Bounds on the magnetization curve of the spin-1 Heisenberg antiferromagnet on the pendant-spin hyperhoneycomb lattice, J = (1, 1/3, 1/3)

Spins 1 sit on the infinite hyperhoneycomb lattice with one extra site hanging from every site. Its 3D cell has eight sites (A1 to A4, B1 to B4), and A2(0,1,0) is A2 shifted by (0,1,0) cells. Each cell's ten bonds form three symmetry classes:
class 1, J₁ = 1: A1–A3, A2–A4 (making dimers)
class 2, J₂ = 1/3: A1–A2, A1–A2(0,1,0), A3–A4(0,0,1), A3–A4(−1,0,1) (making chains)
class 3, J₃ = 1/3: A1–B1, A2–B3, A3–B4, A4–B2 (to the pendant sites, making dimers)
H = Σ J Sᵢ·Sⱼ − h Σ Sᶻᵢ counts each bond once, with ħ = 1. Bound the ground-state energy per site e at every h ≥ 0, and the field h* at which all spins become polarized.

Decimal bounds and ranges are rounded outwards (lower ends down, upper ends up). Gaps and the trial energy's size come from the rounded bounds.

Let c₁, c₂, c₃ be the mean of ⟨S·S⟩ over each class, and m that of ⟨Sᶻ⟩, which by site letter is m = (1/2)m(A) + (1/2)m(B). Then e = (1/4)c₁ + (1/6)c₂ + (1/6)c₃ − hm. A piece with total spin T has Tᶻ ≤ T, so any rising line under its levels, plotted against T, is an operator inequality in Tᶻ. Averaged over the piece's symmetry copies, it holds for these means in any state. S₁, S₂, … are a piece's spins as listed, and a sum of spins shares its letter with its quantum number.

The bond A1–A3 has levels −2, −1, 1 at T = 0, 1, 2, so c₁ ≥ max[−2, 2m(A) − 2, 4m(A) − 3].
The bond A1–A2 likewise gives c₂ ≥ max[−2, 2m(A) − 2, 4m(A) − 3].
The bond A1–B1 likewise gives c₃ ≥ max[−2, m(A) + m(B) − 2, 2m(A) + 2m(B) − 3].
(a) On the three-arm star {A1, A2, A3, A2(0,1,0)}, K = S₂+S₃+S₄ and T = S₁+K give S₁·K = (1/2)T(T+1) − (1/2)K(K+1) − 1. Its lowest level for each T is −2, −3, −4, −1, 3 at T = 0, 1, 2, 3, 4, and Tᶻ averages to 4m(A). So
  c₁ + 2c₂ ≥ max[−4, 12m(A) − 10, 16m(A) − 13].
(b) On the two-arm star {A1, A3, B1}, K = S₂+S₃ and T = S₁+K give S₁·K = (1/2)T(T+1) − (1/2)K(K+1) − 1. Its lowest level for each T is −2, −3, −1, 2 at T = 0, 1, 2, 3, and Tᶻ averages to 2m(A) + m(B). So
  c₁ + c₃ ≥ max[−3, 4m(A) + 2m(B) − 5, 6m(A) + 3m(B) − 7].

Minimizing e under these, with c₁ ≤ 1, c₂ ≤ 1, c₃ ≤ 1, |m(A)| ≤ 1 and |m(B)| ≤ 1, gives a broken line:
h | optimal c₁, c₂, c₃ | optimal m(A), m(B) | e ≥
0 to 4/3 | −2, −1, −1 | 0, 1 | −5/6 − (1/2)h
4/3 to 7/3 | −4/3, −4/3, −1/3 | 1/3, 1 | −11/18 − (2/3)h
7/3 to 4 | −1, −1, 0 | 1/2, 1 | −5/12 − (3/4)h
above 4 | 1, 1, 1 | 1, 1 | 7/12 − h
As e is concave in h, and its slope is at least −1, only the corners need proof, each by a positive combination of the inequalities:
  h = 0: e = (1/12)(c₁ + 2c₂) + (1/6)(c₁ + c₃) ≥ −1/3 − 1/2 = −5/6
  h = 4/3: e = (1/3)(−m(B)) + (1/6)(c₁ − 2m(A)) + (1/6)(c₃ − 2m(A) − 2m(B)) + (1/12)(c₁ + 2c₂) ≥ −1/3 − 1/3 − 1/2 − 1/3 = −3/2
  h = 7/3: e = (5/6)(−m(B)) + (1/4)(c₁ − 2m(A)) + (1/6)(c₂ − 2m(A)) + (1/6)(c₃ − 2m(A) − 2m(B)) ≥ −5/6 − 1/2 − 1/3 − 1/2 = −13/6
  h = 4: e = (5/3)(−m(B)) + (1/4)(c₁ − 4m(A)) + (1/6)(c₂ − 4m(A)) + (1/6)(c₃ − 2m(A) − 2m(B)) ≥ −5/3 − 3/4 − 1/2 − 1/2 = −41/12

Trial states give upper bounds. In the cone state the spins have azimuth 0° at A1, 180° at A2, 180° at A3, 0° at A4, 180° at B1, 180° at B2, 0° at B3, 0° at B4 in every cell, and one polar angle θ. So e ≤ −(7/12) sin²θ + (7/12) cos²θ − h cos θ, which is least at cos θ = (3/7)h, up to 1.
State 1 has A1, A4, B3 and B4 down and the rest up: c₁ = −1, c₂ = −1, c₃ = −1 and m = 0, so e ≤ −7/12.
State 2 has each class-1 bond at its lowest level with T = Tᶻ = 0, and the other spins up: c₁ = −2, c₂ = 0, c₃ = 0 and m = 1/2, so e ≤ −1/2 − (1/2)h.
State 3 has each class-1 bond at its lowest level with T = Tᶻ = 1, and the other spins up: c₁ = −1, c₂ = 1/4, c₃ = 1/2 and m = 3/4, so e ≤ −1/8 − (3/4)h.
State 4 has all spins up: c₁ = 1, c₂ = 1, c₃ = 1 and m = 1, so e ≤ 7/12 − h.

The pieces are added one at a time below. Gaps are relative to 0.583, the size of the trial energy at h = 0. The last column is what the inequalities allow once e is at most the trial energy, before that is rounded.
h | e ≥ from bonds | with (a) | with (b) | e ≤ | gap | m over its saturated value
0 | −1.167 | −1.000 | −0.834 | −0.583 (state 1) | 43% | ≤ 0.68
1 | −1.500 | −1.334 | −1.334 | −1.000 (state 2) | 57% | 0.16 to 0.81
2 | −2.000 | −1.945 | −1.945 | −1.625 (state 3) | 55% | 0.39 to 0.90
3 | −2.667 | −2.667 | −2.667 | −2.416 (state 4) | 43% | 0.55 to 1.00

Above h = 4 the lower bound equals the polarized state's energy, so h* ≤ 4. The cone is lower than that state up to h = 7/3. Small tilts εu, with u = 9, −9, −9, 9, −1, −1, 1, 1 on A1, A2, A3, A4, B1, B2, B3, B4, do better. As Σ(uᵢ − uⱼ)² is 648, 1296 and 400 by class, they change a cell's energy by ε²/2 times hΣSᵢuᵢ² − ΣJSᵢSⱼ(uᵢ − uⱼ)² = 328h − 3640/3, which is negative for h < 455/123. So 3.699 ≤ h* ≤ 4.000.